Bounds from concavity in the Hubbard model with exchange on a chain with triangles and four sites per cell at n = 1

Spin-½ electrons move on an infinite one-dimensional lattice with sites A, B, C and D in each cell. Each cell's bonds, with the far end's cell offset in brackets, are of five types:
  α: A–D
  β: B–C
  γ: B–D
  δ: C–D
  ζ: C–D(1)
Coordination numbers are 1 for A, 2 for B, 3 for C, and 4 for D.

  H = Σ_bonds [−t T_ij + J S_i·S_j] + Σ_sites U d_i,

with T_ij = Σ_σ (c†_iσ c_jσ + h.c.), n_i = n_i↑ + n_i↓, d_i = n_i↑ n_i↓ and S_i the spin at i. Here t = 1, J = 1 and U = 2. There is n = 1 electron per site, and e is the ground-state energy per site. What do energy bounds at other values of J prove about w = ⟨∂H/∂J⟩ per site, in any ground state at J = 1?

Bounds on e and w are rounded outwards (lower ones down, upper ones up). Gaps come from the printed numbers.

Here w = 0.25⟨S_i·S_j on α bonds⟩ + 0.25⟨S_i·S_j on β bonds⟩ + 0.25⟨S_i·S_j on γ bonds⟩ + 0.25⟨S_i·S_j on δ bonds⟩ + 0.25⟨S_i·S_j on ζ bonds⟩, averaged over equivalent terms. The ground state at J = 1 is a trial state at any other J, so e(J) ≤ e(1) + (J − 1)w. A lower bound at a larger J therefore limits w from below, and one at a smaller J from above.

Lower bounds come from Anderson's argument. In a symmetry-averaged state equivalent terms have equal means, so one cell of H − μ Σ n_i has the same mean as any cluster operator h with the same total coefficient for each type of term. That mean is at least the lowest level of h over all particle numbers, or the sum of these if several clusters share h. The coefficients are optimized on the sites A0 B0 C0 D0 (I) and B0 C0 D0 D1 (II), and then on B0 C0 D0 A1 B1 C1 D1, in 2 s a point. Sites are named by position, so B1 is site B of cell 1. Upper bounds are from matrix-product states of bond dimension up to 56. The gap between the two is given relative to the energy that the upper bound gains over uncorrelated sites, filled at random so as to minimize just the on-site terms. These have energy 0.

At J = 1, with sites numbered from 1 as listed, the coefficients on four sites, at μ = 1.01, round to
  h on I = −T_14 − 0.2 T_23 − 0.81 T_24 − 0.48 T_34 + S_1·S_4 + 0.05 S_2·S_3 + 0.99 S_2·S_4 + 0.57 S_3·S_4 + 2 d_1 + 0.98 d_2 − 0.04 d_3 + 1.58 d_4 − 1.01 n_1 − 0.51 n_2 − 0.05 n_3 − 1.04 n_4.
  h on II = −0.8 T_12 − 0.19 T_13 − 0.52 T_23 − T_24 + 0.95 S_1·S_2 + 0.01 S_1·S_3 + 0.43 S_2·S_3 + S_2·S_4 + 1.02 d_1 + 2.04 d_2 − 0.02 d_3 + 0.44 d_4 − 0.5 n_1 − 0.96 n_2 − 0.06 n_3 + 0.09 n_4.
With 0, 1, 2, … electrons the lowest levels are about 0.00, −2.31, −4.58, −5.208, −5.209, −5.208, −4.68, −2.71, −0.70 on I; 0.00, −2.04, −3.93, −4.115, −4.116, −4.110, −3.59, −1.54, 0.62 on II. The proved minima give e ≥ [−5.2090 − 4.1160 + 1.01 × 4]/4 ≥ −1.3213. A separate certificate, not shown, has less rounded coefficients, and its own minima over all particle numbers give −1.3209.

At J = 2, the coefficients on four sites, at μ = 0.96, round to
  h on I = −T_14 − 0.18 T_23 − 0.81 T_24 − 0.51 T_34 + 2 S_1·S_4 + 0.3 S_2·S_3 + 1.8 S_2·S_4 + 1.04 S_3·S_4 + 2 d_1 + 0.84 d_2 − 0.09 d_3 + 1.73 d_4 − 0.96 n_1 − 0.46 n_2 − 0.01 n_3 − 1.1 n_4.
  h on II = −0.82 T_12 − 0.19 T_13 − 0.49 T_23 − T_24 + 1.7 S_1·S_2 + 0.2 S_1·S_3 + 0.96 S_2·S_3 + 2 S_2·S_4 + 1.16 d_1 + 2.09 d_2 − 0.08 d_3 + 0.35 d_4 − 0.5 n_1 − 0.95 n_2 − 0.02 n_3 + 0.16 n_4.
The levels are about 0.00, −2.33, −5.06, −5.786, −5.787, −5.783, −5.16, −2.65, −0.58 on I; 0.00, −2.03, −4.31, −4.606, −4.610, −4.611, −3.88, −1.32, 0.90 on II. The proved minima give e ≥ [−5.7870 − 4.6111 + 0.96 × 4]/4 ≥ −1.6396. A separate certificate with less rounded coefficients gives −1.6379.

The table's other lower bounds, including all those on 7 sites, come from separate certificates that are not shown. Unless stated otherwise, what follows uses the better lower bound in each row.
J | lower bound, 4 sites | lower bound, 7 sites | upper bound | gap
0 | −1.0551 | −0.9053 | – | –
0.25 | −1.1142 | −0.9565 | – | –
0.5 | −1.1799 | −1.0121 | −1.0012 | 1.1%
0.75 | −1.2489 | −1.0709 | – | –
1 | −1.3209 | −1.1328 | −1.1240 | 0.78%
1.5 | −1.4739 | −1.2653 | – | –
2 | −1.6379 | −1.4085 | −1.4026 | 0.42%
3 | −1.9928 | −1.7202 | – | –
4 | −2.3754 | −2.0568 | – | –

The chords from J = 1 are:
  to 0: w ≤ (−1.1240 + 0.9053) ≤ −0.218
  to 0.25: w ≤ (−1.1240 + 0.9565)/0.75 ≤ −0.223
  to 0.5: w ≤ (−1.1240 + 1.0121)/0.5 ≤ −0.223
  to 0.75: w ≤ (−1.1240 + 1.0709)/0.25 ≤ −0.212
  to 1.5: w ≥ (−1.2653 + 1.1240)/0.5 ≥ −0.283
  to 2: w ≥ (−1.4085 + 1.1240) ≥ −0.285
  to 3: w ≥ (−1.7202 + 1.1240)/2 ≥ −0.299
  to 4: w ≥ (−2.0568 + 1.1240)/3 ≥ −0.311
So −0.283 ≤ w ≤ −0.223, from J = 1.5 and 0.5. The trial state has −0.258 (uncertified). With four sites the range is −0.418 to −0.068. The short chord to 0.75 is not the best, and over so small a step the gap 0.0088 amounts to 0.035 in w.

At J = 0.5 the best chords go to 1 and 0: w ≥ (−1.1328 + 1.0012)/0.5 ≥ −0.264 and w ≤ (−1.0012 + 0.9053)/0.5 ≤ −0.191, against −0.233 in the trial state.
At J = 2 the best chords go to 3 and 1.5: w ≥ (−1.7202 + 1.4026) ≥ −0.318 and w ≤ (−1.4026 + 1.2653)/0.5 ≤ −0.274, against −0.298 in the trial state.
Thus w falls by at least 0.01 from J = 0.5 to 2. Concavity also fills in the table: e(1.25) is at least the average of −1.1328 and −1.2653, so at least −1.1991, and at most −1.1240 + 0.25 × (−0.223) ≤ −1.1797.